Two qubits with XX coupling, and one mode with tilted coupling

With Pauli matrices X, Y, Z and an untruncated oscillator a, in units of a's quantum,
H = 0.25(Z₁ + Z₂) + 0.25X₁X₂ + a†a + (0.6X₂ + 0.3Z₂)(a + a†).
Bound the ground energy E from below, by sums of squares and by constraints on the ground state's moments.

Bounds are rounded outwards (lower ones down, upper ones up). Gaps and percentages come from the printed numbers, unless stated otherwise.

H is real. A Ritz state with up to 8 quanta gives E ≤ −0.93355341, which is S ≈ 0.375 below the uncoupled level at −0.559. Dropping the square A†A with A = 0.6X₂ + 0.3Z₂ + a leaves −0.45 + 0.25(Z₁ + Z₂) + 0.25X₁X₂, so E ≥ −1.0091, a gap of 0.20 S.

Any other squares A†A may be dropped too, if what remains acts on the qubits alone. Letting A combine a, a† and qubit operators of the same symmetry gives −0.9477, closing 81% of that gap. Further terms in A, the best pair first, with the runners-up in brackets:
X₂a and X₂a†: −0.9369, 96% closed (in their place, the pair with Z₁X₂a would reach about −0.9384 and that with Z₁Z₂a −0.9416).
Y₁Y₂a and Y₁Y₂a†: −0.9353, 98% closed (in their place, the pair with iY₁Z₂a would reach about −0.9353 and that with iX₁Y₂a −0.9358).

Pruned and rounded, such a certificate is H = R + Σ Qᵢⱼvᵢ†vⱼ, with Q positive semidefinite and given by its lower triangle:
v = (X₂, iY₂, Z₂, iY₁Z₂, a, a†, X₂a, X₂a†, Y₁Y₂a),
Q = [0.386; −0.088, 0.047; 0.175, −0.022, 0.093; −0.037, 0.021, −0.008, 0.011; 0.542, −0.058, 0.292, −0.019, 0.932; 0.058, −0.04, 0.008, −0.019, 0.014, 0.037; −0.044, 0.025, −0.009, 0.012, −0.022, −0.022, 0.015; 0.044, −0.025, 0.009, −0.012, 0.022, 0.022, −0.014, 0.015; 0, 0, 0, 0, 0, 0, 0, 0, 0.001].
Expanding reproduces H's terms with oscillators, here up to adjoints:
X₂a: 0.542 + 0.058 = 0.6
Z₂a: −0.025 + 0.025 + 0.292 + 0.008 = 0.3
a†a: 0.932 + 0.037 + 0.015 + 0.015 + 0.001 = 1
a: −0.044 + 0.044 = 0
iY₂a: 0.058 − 0.04 − 0.009 − 0.009 = 0
Y₁Y₂a: 0.012 − 0.012 = 0
iY₁Z₂a: 0.019 − 0.019 = 0
a²: 0.014 − 0.014 = 0
X₂a²: 0.022 − 0.022 = 0
X₂a†a: −2·0.022 + 2·0.022 = 0
What remains is R = −0.589 + 0.25Z₁ + 0.074Z₂ + 0.25X₁X₂ + 0.074Y₁Y₂, whose lowest eigenvalue gives E ≥ −0.958. This short version closes 68% of the first gap.

Allowing every A that is linear in the oscillator is the same as minimizing ⟨H⟩ over moments of degree 2 with all ⟨A†A⟩ ≥ 0, and gives −0.9351. An eigenstate also has ⟨[H, O]⟩ = 0, which that optimum violates. Of the most violated cases, these four gain most, with shares from unrounded bounds:
[H, iY₁a†a] = 0.6i(Y₁X₂a − Y₁X₂a†) + 0.3i(Y₁Z₂a − Y₁Z₂a†) + 0.5X₁a†a − 0.5Z₁X₂a†a has the mean −0.019. Imposed alone, it closes 17% of what is left.
[H, iY₁a] = −0.6iY₁X₂ − 0.3iY₁Z₂ + 0.5X₁a − iY₁a − 0.5Z₁X₂a has the mean −0.016. Imposed alone, it closes 11% of what is left.
[H, X₁X₂a] = −0.6X₁ + 0.3iX₁Y₂ − X₁X₂a + 0.5i(X₁Y₂a + Y₁X₂a) + 0.6i(X₁Y₂a² + X₁Y₂a†a) has the mean −0.014. Imposed alone, it closes 10% of what is left.
[H, Z₁Z₂a] = −0.3Z₁ − 0.6iZ₁Y₂ − Z₁Z₂a − 1.2i(Z₁Y₂a² + Z₁Y₂a†a) has the mean −0.018. Imposed alone, it closes 8.9% of what is left.
A ground state has ⟨O†[H, O]⟩ ≥ 0 as well, since O cannot lower its energy. One case limits the fourth moment:
O = a²: ⟨1.2X₂a†²a + 0.6Z₂a†²a + 2a†²a²⟩ ≤ 0.

In the table O runs over the products whose commutator fits the degree, and ⟨Oᵢ†[H, Oⱼ]⟩ is a positive matrix.
constraints | moments | lower bound | gap/S | time
degree 2: squares | 51 | −0.9351 | 0.0041 | 20 ms
and [H, O] | 51 | −0.93397 | 0.0011 | 20 ms
and O†[H, O] | 51 | −0.9335565 | 8.2e-6 | 60 ms
degree 4: squares alone | 125 | −0.9351 | 0.0041 | 70 ms
and O†[H, O] for O = a² | 125 | −0.933577 | 6.3e-5 | 50 ms
and [H, O] | 125 | −0.9335596 | 1.7e-5 | 70 ms
and O†[H, O] | 125 | −0.93355349* | 2.1e-7 | 0.2 s
*Proved, but the solver was too inaccurate to tell whether these constraints give more.
Squares of degree 4 alone gain nothing, as their quartic terms cannot cancel. The solver's residuals are bounded with the ground state's ‖aᵏψ‖ ≤ 0.9ᵏ, which follows from taking those powers for O. Maximizing ⟨H⟩ under the last row's constraints gives E ≤ −0.9335533 with no trial state.

With ⟨H⟩ held below the Ritz bound, the sixth row encloses these moments of the equal mixture of ground states:
moment | first row's optimum (uncertified) | proved
⟨Z₁⟩ | −0.835 | [−0.8318, −0.8317]
⟨Z₂⟩ | −0.652 | [−0.6519, −0.6517]
⟨X₁X₂⟩ | −0.502 | [−0.5045, −0.5044]
⟨X₂a⟩ | −0.523 | [−0.5178, −0.5177]
⟨Z₂a⟩ | −0.326 | [−0.3271, −0.3269]
⟨a²⟩ | 0.412 | [0.4087, 0.4088]
⟨a†a⟩ | 0.385 | [0.3809, 0.3810]